Enclosing the natural occupation numbers of 1,3-dithiolium

1,3-Dithiolium, C₃H₃S₂⁺, is the planar ring S–CH–S–CH–CH, numbered 1 to 5 in that order. The ring atoms lie on a circle in the yz plane, with z pointing from its centre to C2 and numbers increasing from +z towards +y, and outside bonds are radial. Its bonds, and their symmetric copies, are S1–C2 = 1.69, S3–C4 = 1.71, C4–C5 = 1.38 and C–H = 1.09 Å. Ĥ is the Coulomb Hamiltonian of 6 π electrons (46 more are frozen) in 5 orbitals: π₁² π₂² π₃² of Hartree–Fock (RHF) in cc-pVDZ, and the 2 virtual π combinations closest to the STO-3G space. Its rounded integrals define a finite-basis problem, not the continuum one. Energies are in mEh, with totals counted from E(RHF) = −910.114 Eh. The Fock levels are π₁ −767 (26% each on S1 and S3), π₂ −604 (45% each on S1 and S3), π₃ −581 (32% each on C4 and C5), π₄ −88 (52% on C2) and π₅ 37 (45% each on C4 and C5). Percentages are uncertified weights of orbitals on atoms and, below, of vectors in excitations i → a of the RHF determinant (only the largest are listed).

ψ is the lowest of 28 ¹A₁ states (in C₂v), and n₁ ≥ … ≥ n₅ are the eigenvalues of its spin-summed one-electron density matrix. Given sharp floors L under its energy and β under the next level, bound them from the energies E and occupations of trial states φ: the normalized Møller–Plesset wavefunctions through a given order. Bounds are rounded outwards. Widths are taken from the printed bounds; other table entries, intermediate steps and diagnostics use unrounded values.

As an exception, sums of occupations come from their rounded bounds. The margin (±) from Weyl's inequality is rounded up.

The second ¹A₁ level (60% π₃ → π₄), rounded down, is β = 228. A verified Cholesky factorization of Ĥ − β plus a rank-one term proves that only ψ lies below it (this step needs the whole matrix, and is not timed below). A converged Temple bound gives L ≈ −44.0321. By Eckart, the angle between φ and ψ has sin²θ ≤ (E − L)/(β − L). Half of any orbital's occupation is a probability, sin²α, and no measurement separates two states by more than their angle, so α moves by at most θ. By min–max this holds for each n_k.

Order 2 lies 1.4178 above L, so θ ≤ arcsin √(1.4178/272.032) ≈ 0.07226. Its n₄ = 0.0452 has α = 0.1509, so ψ's lies between 2 sin²(0.1509 − θ) and 2 sin²(0.1509 + θ), in [0.012, 0.098]. Its n₃ = 1.9494 has α = 1.4110, so ψ's lies between 2 sin²(1.4110 − θ) and 2 sin²(1.4110 + θ), in [1.894, 1.985]. Weyl's inequality with the trace distance gives only n₄ = 0.0452 ± 0.145, which does not even prove it positive. The last column divides by the uncertified true n₄ = 0.0620.
φ | dimension | ms to find φ | E − L | θ ≤ | true θ (uncertified) | n₃ of φ | of ψ | n₄ of φ | of ψ | width/n₄
RHF | 1 | <0.1 | 44.0 | 0.415 | 0.25 | 2 | [1.676, 2] | 0 | [0, 0.324] | 5.2
order 1 | 16 | 0.2 | 7.52 | 0.168 | 0.10 | 1.9734 | [1.844, 2] | 0.0251 | [0, 0.152] | 2.5
order 2 | 28 | 0.3 | 1.42 | 0.0723 | 0.045 | 1.9494 | [1.894, 1.985] | 0.0452 | [0.012, 0.098] | 1.4
order 3 | 28 | 0.3 | 0.276 | 0.0319 | 0.020 | 1.9374 | [1.913, 1.958] | 0.0552 | [0.036, 0.078] | 0.68
order 4 | 28 | 0.4 | 0.0562 | 0.0144 | 0.0088 | 1.9324 | [1.921, 1.943] | 0.0595 | [0.050, 0.070] | 0.32
order 6 | 28 | 0.5 | 0.00253 | 0.00305 | 0.0019 | 1.9299 | [1.9276, 1.9322] | 0.0617 | [0.0596, 0.0639] | 0.069
order 8 | 28 | 0.6 | 0.000131 | 0.000695 | 0.00050 | 1.9297 | [1.9291, 1.9303] | 0.0620 | [0.06148, 0.06245] | 0.016

With order 8's θ ≤ 0.000695:
occupation | φ's natural orbital | in φ | α | in ψ
n₁ | 100% π₂ | 1.97927 | 1.46882 | [1.97898, 1.97956]
n₂ | 100% π₁ | 1.97264 | 1.45356 | [1.97231, 1.97296]
n₃ | 100% π₃ | 1.92969 | 1.38219 | [1.9291, 1.9303]
n₄ | 100% π₄ | 0.06196 | 0.17693 | [0.06148, 0.06245]
n₅ | 100% π₅ | 0.05644 | 0.16878 | [0.05597, 0.05690]

The weak occupations, from n₄ on, add up to [0.1174, 0.1194], while 6 less the others gives [0.1171, 0.1197]. Between 0.02 and 1.98, a common rule for choosing active orbitals, lie n₁ to n₅, and provably no others. Lowering L by 0.1 would widen n₄ to [0.049, 0.076], by 1 to [0.026, 0.111] and by 10 to [0, 0.257].